Frustrated O(3) quantum rotors on the face-centred cubic lattice

Each site of the infinite face-centred cubic lattice has a unit vector n with 3 components, whose squared angular momentum L² has levels l(l + 1). A site has 12 neighbours.
H = ½ Σ L_i² + 0.2 Σ_⟨ij⟩ n_i·n_j.
Bound the ground-state energy per site, e.

Bounds are rounded outwards (lower ones down, upper ones up). Gaps come from the printed bounds.

Write the coupling as −1.2n·γn, where the matrix γ has −1/12 on bonds. Since (Σ n)² ≥ 0 on each tetrahedron, −1 ≤ γ ≤ 1/3, and dropping L² gives e ≥ −0.4. Next give each bond the share |γ_ij| of its ends' kinetic energy. Its ground state is rotation invariant, and there it is |γ_ij| times the pendulum L² − 2.4 cos θ, with cos θ = −n_i·n_j, which is tridiagonal on the zonal harmonics C_l, since cos θ C_l = ((l + 1)C_(l+1) + l C_(l−1))/(2l + 1). Its off-diagonal entries are negative, so putting any positive numbers in place of the C_l bounds it by the least ratio of a row's value to its C_l. Successive ratios C_l/C_(l−1) = 0.317, 0.145, 0.0904, 1, 1, … give at least −0.761. The shares add up to ½ per site, so e ≥ −0.381.

Completing a square gives L_i² ≥ div F_i − F_i² for any tangent field F_i. For a matrix B = b(γ), let F_i be the part of (Bn)_i tangent to the sphere, and s = n_i·(Bn)_i. Then L_i² ≥ 2(B_ii − s) + s² − (Bn)_i², and s² − 2s ≥ −1. What is left of H is a quadratic form in unit vectors, which its extreme eigenvalue bounds, so
e ≥ tr b − 1/2 − ½ max(b² + 2.4γ),
with the trace taken per site and the maximum over −1 ≤ γ ≤ 1/3. Closed walks give tr γ² = 12/12² = 1/12, tr γ³ = −48/12³ = −1/36, tr γ⁴ = 540/12⁴, tr γ⁵ = −4320/12⁵ and tr γ⁶ = 42240/12⁶, while tr γ = 0.
b = 1.14 − 0.844γ has tr b = 1.14 and b² + 2.4γ = 1.2996 + 0.47568γ + 0.712336γ² ≤ 1.5374, so e ≥ −0.129.
b = 1.14 − 1.1γ − 0.47γ² has tr b ≈ 1.10083 and b² + 2.4γ = 1.2996 − 0.108γ + 0.1384γ² + 1.034γ³ + 0.2209γ⁴ ≤ 1.321, so e ≥ −0.060.
b = 1.14 − 1.07γ − 0.58γ² − 0.29γ³ has tr b ≈ 1.09972 and b² + 2.4γ = 1.2996 − 0.0396γ − 0.1775γ² + 0.58γ³ + 0.957γ⁴ + 0.3364γ⁵ + 0.0841γ⁶ ≤ 1.302, so e ≥ −0.052.
The spherical model's b = √(1.234 − 2.4γ) has tr b ≥ 1.0715 by Gauss quadrature, so e ≥ −0.046.

From above, independent rotors with |ψ|² = exp(κ cos θ), about axes that sum to zero on each tetrahedron, have ⟨cos θ⟩ = m(κ) = coth κ − 1/κ and energy ¼κm − 0.4m². No κ that was tried goes below 0. Let |ψ|² be the distribution of the directions of Gaussian vectors, each component with covariance R = (0.8 + 1.1 − 2.4γ)^(−1/2). Their correlation ρ ≤ −0.0443 across bonds gives ⟨n_i·n_j⟩ = (8/(3π))ρ ₂F₁(½, ½; 5/2; ρ²) ≤ −0.0376. The kinetic energy is ⅛ of the Fisher information under rotations, which forgetting the lengths can't raise. So it is at most ¾(R_ii (R⁻¹)_ii − 1) ≤ 0.0211, and e ≤ 0.0211 − 1.2 × 0.0376 ≤ −0.024.

The table collects the lower bounds, by the degree of b. Gaps to −0.024 are relative to the best trial state's |e|, 0.024.
method | e ≥ | gap | seconds
single bonds | −0.381 | 1488% | –
degree 1 | −0.129 | 438% | 0.007
degree 2 | −0.060 | 150% | 0.009
degree 3 | −0.052 | 117% | 0.01
degree 5 | −0.047 | 96% | 0.02
degree 8 | −0.046 | 92% | 0.07
square root | −0.046 | 92% | 0.1
So −0.046 ≤ e ≤ −0.024. Second-order perturbation theory gives −(6 × 0.04)/6 ≈ −0.040, which isn't excluded.

With the coupling scaled, and the better lower bound's gap relative to the size of the upper bound:
factor | e ≥ (bonds) | e ≥ (square root) | e ≤ | state | gap
1/8 | −0.00747 | −0.00090 | −0.00043 | Gaussian | 109%
1/4 | −0.02940 | −0.00344 | −0.00170 | Gaussian | 102%
1/2 | −0.1116 | −0.0128 | −0.0065 | Gaussian | 97%
2 | −1.116 | −0.155 | −0.085 | Gaussian | 82%
4 | −2.871 | −0.497 | −0.279 | Gaussian | 78%
16 | −15.09 | −3.70 | −3.20 | product | 16%